14 spin-polarized fermions on Haldane's sphere at 2l = 29 with Gaussian repulsion in the n = 1 level

N = 14 spin-polarized fermions share the 30 orbitals of one Landau level on a sphere, a finite shell with l = 29/2. That is the value 2l = 2 N + 1 of the anti-Pfaffian ν = 1/2 state. With n_m the number of pairs of angular momentum 2l − m (m odd), and Haldane's pseudopotentials V_m as coefficients,
H = 0.639 n₁ + 0.498 n₃ + 0.391 n₅ + 0.309 n₇ + 0.246 n₉ + 0.198 n₁₁ + 0.162 n₁₃ + 0.135 n₁₅ + 0.114 n₁₇ + 0.098 n₁₉ + 0.087 n₂₁ + 0.078 n₂₃ + 0.072 n₂₅ + 0.069 n₂₇ + 0.068 n₂₉.
These are the rounded values for exp(−r²/18) in the n = 1 Landau level, with r the chord in magnetic lengths ℓ and radius √(27/2). There is no neutralizing background. Bound the ground-state energy E.

Bounds are rounded outwards (lower ones down, upper ones up), and the certificate's constant down. Gaps come from the printed numbers.

The 15 numbers n_m ≥ 0 sum to 91. Spread evenly over the pair states they give 27.408, the mean energy of all 1.4×10⁸ states. The occupations 111000000000111111111000000011 of the L_z orbitals give E ≤ 26.021. An unrestricted determinant (0.8 s) gives E ≤ 25.956. Gaps to the best upper bound are given as shares of the 1.452 gained below that mean.

Minimizing ⟨H⟩ over mean n_m, under conditions that every state obeys, bounds E from below. The rank-k density multipole has the square G_k = 14 + 2 Σ R_k(m) n_m ≥ 0, where the 6j symbol in R_k(m) = 30(−1)^m{29/2 29/2 29−m; 29/2 29/2 k} makes it a polynomial in x = (29 − m)(30 − m)/449.5 − 1: R₁ = x, R₂ = (2697 x² + 6 x − 899)/1792.
With G₁ alone, the minimum 22.101 has n₉ ≈ 85.08 and n₁₁ = 77/13, where R₁ ≈ −0.066, −0.239 and G₁ = 0. Dually, with rounded multipliers, every V_m ≥ 0.2641 + 0.2766 R₁, and Σ R_k n_m ≥ −7, so E ≥ 91·0.2641 − 7·0.2766 ≥ 22.096.
With G₁ and G₂ alone, the minimum 25.257 has n₅ ≈ 29.16, n₇ ≈ 40.04 and n₂₉ ≈ 21.80, where R₂ ≈ −0.332, −0.477, 1.000 and G₁ = G₂ = 0. Dually, again with rounded multipliers, every V_m ≥ 0.3097 + 0.3304 R₁ + 0.0886 R₂, so E ≥ 91·0.3097 − 7·0.4190 ≥ 25.249.
With G₁, …, G₃ alone, the minimum 25.630 has n₃ ≈ 31.82, n₁₁ ≈ 42.78, n₁₉ ≈ 5.16 and n₂₅ ≈ 11.25, where R₃ ≈ −0.400, 0.323, 0.060, −0.746 and G₁ = G₂ = G₃ = 0.
With G₁, …, G₅ alone, the minimum 25.633 has n₃ ≈ 27.54, n₅ ≈ 8.48, n₁₁ ≈ 33.64, n₁₉ ≈ 15.63 and n₂₅ ≈ 5.71, where R₅ ≈ −0.099, 0.331, −0.335, 0.422, −0.423 and G₁ = G₂ = G₃ = G₅ = 0.
Each row gives the bound, and the multipole that its minimum violates most, both from unrounded n_m.
conditions | E ≥ | gap | worst multipole | time
G_k, k ≤ 1 | 22.101 | 265% | G₂ = −75 | <1 ms
G_k, k ≤ 2 | 25.257 | 48% | G₃ = −69 | 1 ms
G_k, k ≤ 3 | 25.630 | 22% | G₁₂ = −34 | 2 ms
G_k, k ≤ 4 | 25.630 | 22% | G₁₂ = −34 | 2 ms
G_k, k ≤ 5 | 25.633 | 22% | G₁₂ = −23 | 2 ms
G_k, k ≤ 6 | 25.633 | 22% | G₁₂ = −23 | 2 ms
G_k, k ≤ 8 | 25.633 | 22% | G₁₂ = −23 | 3 ms
G_k, k ≤ 10 | 25.635 | 22% | G₁₂ = −21 | 3 ms
G_k, k ≤ 12 | 25.641 | 22% | G₂₀ = −11 | 5 ms
G_k, k ≤ 16 | 25.642 | 22% | G₂₀ = −6.6 | 10 ms
G_k, k ≤ 20 | 25.643 | 22% | G₂₃ = −4.6 | 20 ms
G_k, k ≤ 28 | 25.643 | 22% | all ≥ 0 | 40 ms
Onsager's choice, subtracting the potential's own multipole expansion, gives 25.614 (gap 24%).

A rounded certificate for the full linear program subtracts
0.1689 G₁ + 0.0504 G₂ + 0.0064 G₃ + 0.0006 G₁₂ + 0.0006 G₁₃ + 0.0006 G₁₄ + 0.0002 G₁₅ + 0.0001 G₂₂ + 0.0004 G₂₃
from H, leaving the constant −3.19480 and pair energies ≥ 0.31681. So E ≥ 91·0.31681 − 3.19480 ≥ 25.634. The best trial state's excess of 0.322 over that sits, by unrounded values, in G₁ (46%), G₂ (36%) and G₃ (8%), with the other 10% in smaller terms. The unrounded certificate, which isn't printed, proves the stronger 25.643.

For cubic O, O†O + OO† has no three-body part, so it constrains the n_m too. Its positivity for O = a†a†a† (T1: 39 blocks up to 5×5, 50 ms) gives 25.651 (gap 21%). Adding O = a†a†a (T2: 43 blocks up to 15×15, 0.2 s) gives 25.677 (gap 19%). In all, 25.677 ≤ E ≤ 25.956, with the lower bound from the run with T2, whose own certificate isn't printed.

The mean n_m for m ≤ 19 at each optimum, and the structure factor from all the unrounded n_m (uncertified):
m | x | spread evenly | linear program | + T1, T2 | best trial
1 | 0.81 | 11.92 | 0.54 | 5.35 | 9.25
3 | 0.56 | 11.09 | 27.59 | 13.68 | 8.53
5 | 0.33 | 10.25 | 4.60 | 12.32 | 10.95
7 | 0.13 | 9.41 | 0.05 | 10.07 | 11.72
9 | −0.07 | 8.58 | 15.84 | 8.85 | 10.53
11 | −0.24 | 7.74 | 13.41 | 8.02 | 9.15
13 | −0.39 | 6.90 | 8.05 | 6.94 | 7.05
15 | −0.53 | 6.07 | 0 | 5.86 | 5.05
17 | −0.65 | 5.23 | 1.41 | 5.14 | 3.93
19 | −0.76 | 4.39 | 8.31 | 4.52 | 3.43
G_k/14 for k = 1, …, 12, linear program: 0, 0, 0, 0.19, 0.36, 0.76, 3.70, 1.61, 0.37, 0.29, 0, 0.
+ T1, T2: 0.00, 0.01, 0.09, 0.69, 0.97, 1.10, 1.07, 0.88, 0.76, 0.66, 0.59, 0.50.
Best trial: 0.06, 0.16, 0.27, 1.42, 0.44, 0.68, 0.54, 0.64, 0.62, 0.74, 0.66, 0.69.

Adding ⟨H⟩ ≤ 25.957 (just above the upper bound) and extremizing each quantity proves that every ground state has 3.37 ≤ ⟨n₁⟩ ≤ 13.76, 3.60 ≤ ⟨n₃⟩ ≤ 20.42, 1.33 ≤ ⟨G₄⟩ ≤ 30.11 and G₁ ≤ 1.67. As L(L + 1) = 224.75 G₁, its angular momentum is L ≤ 18, out of a possible 112.